C–D stretches of cyanoacetaldehyde, deuterated, with 2 quanta

In cyanoacetaldehyde (SMILES N#CCC=O), with the dihedral O–C–C–C near 160°, take 2 C–D bonds that share their C atom (with D in place of H), namely those of the CD₂ group, and no other motion. With Δrᵢ a bond's extension and Morse parameters a = (1.93, 1.94) Å⁻¹, let xᵢ = aᵢΔrᵢ ∈ ℝ, pᵢ = −i∂/∂xᵢ and yᵢ = 1 − exp(−xᵢ). Masses, angles and B3LYP/def2-SVP force constants, rounded, give in cm⁻¹

H = 36.4p₁² + 36.8p₂² − 3.02p₁p₂ + 35800y₁² + 34400y₂² + 370y₁y₂.

With eigenvalues E₀ ≤ E₁ ≤ … counted by multiplicity, enclose the cluster E₃ to E₅, in which the bonds share 2 quanta. All claims are about this model, not about experiment.

Bounds, including derived ones and the highest Ritz value, are rounded outwards (lower ones down, upper ones up), and the fraction paid for each cross term is rounded up. Percentages come from the printed numbers.

Uncoupled, the Morse levels are 2283.086(v + ½) − 36.4(v + ½)² for bond 1 and 2250.262(v + ½) − 36.8(v + ½)² for bond 2. In products of those states the cluster's diagonal energies are 6596.6 for |20⟩; 6636.2 for |11⟩; 6528.6 for |02⟩. Moving one quantum gives elements such as ⟨20|H|11⟩ = −53.5; for harmonic bonds 1 and 2 with a single quantum it would be −1.51·30.97 + 185/30.97 = −40.8, where 30.97 is the geometric mean of √(35800/36.4) and √(34400/36.8). The eigenvalues of this block are the usual local-mode estimate, and are not bounds.

To count levels, pay for each cross term out of its two squares (2|ab| ≤ a² + b²). That leaves 0.958 of the pᵢ² terms and 0.994 of the yᵢ² terms, so H is at least a sum of Morse oscillators with levels 2227.913(v + ½) − 34.8712(v + ½)² for bond 1 and 2195.882(v + ½) − 35.2544(v + ½)² for bond 2. It gives E₃ ≥ 6374.6, which is 124 too low. But it has just 6 states with at most 2 quanta, and the lowest of the others, |03⟩, proves E₆ ≥ 8358.9.

That is 1673 above the highest Ritz value in those 6 products, 6686.32, so Temple's inequality, with that Ritz vector's variance, gives E₅ ≥ 6680.88. For the other levels it would divide by spacings inside the cluster. Lehmann's method needs only the outer gap: if (H − λ)(H − 8358.9) is negative on a j-dimensional space, then E_(6−j) > λ. The table gives the distance between Lehmann's and Ritz's bounds before rounding (but with their floating-point margins), for three levels and for the widest in the cluster, which is also given relative to the cluster's spread of 185.

quanta in the basis | functions | E₀ | E₃ | E₅ | widest | widest/spread | time
≤ 2 | 6 | 0.028 | 4.5 | 5.4 | 5.4 | 2.9% | 20 ms
≤ 4 | 15 | 9.9×10⁻⁵ | 0.61 | 0.26 | 0.61 | 0.33% | 20 ms
≤ 6 | 28 | 1.2×10⁻⁶ | 0.0033 | 0.0033 | 0.0034 | 0.0018% | 30 ms
≤ 8 | 45 | 5.8×10⁻⁸ | 6.1×10⁻⁵ | 6.0×10⁻⁵ | 6.8×10⁻⁵ | 3.7×10⁻⁵% | 30 ms

The best enclosures are 2247.86942 ≤ E₀ ≤ 2247.86943 and the following. The last column is the Ritz state's weight on products with all quanta in one bond, uncertified.

level | enclosure | block's eigenvalue | which is | weight
E₃ | [6498.96251, 6498.96258] | 6500.77 | too high | 0.80
E₄ | [6572.88933, 6572.88941] | 6574.71 | too high | 0.88
E₅ | [6684.18306, 6684.18313] | 6685.92 | too high | 0.32

The same calculation encloses the lower clusters. The lowest 2 levels of a cluster span [84.641, 84.642] with 1 quantum and [73.926, 73.927] with 2. So for these C–D bonds the span provably shrinks from 1 to 2 quanta.

Gaps and ratios use the printed bounds unless stated. Intermediate decimals and uncertified values are each rounded from full precision.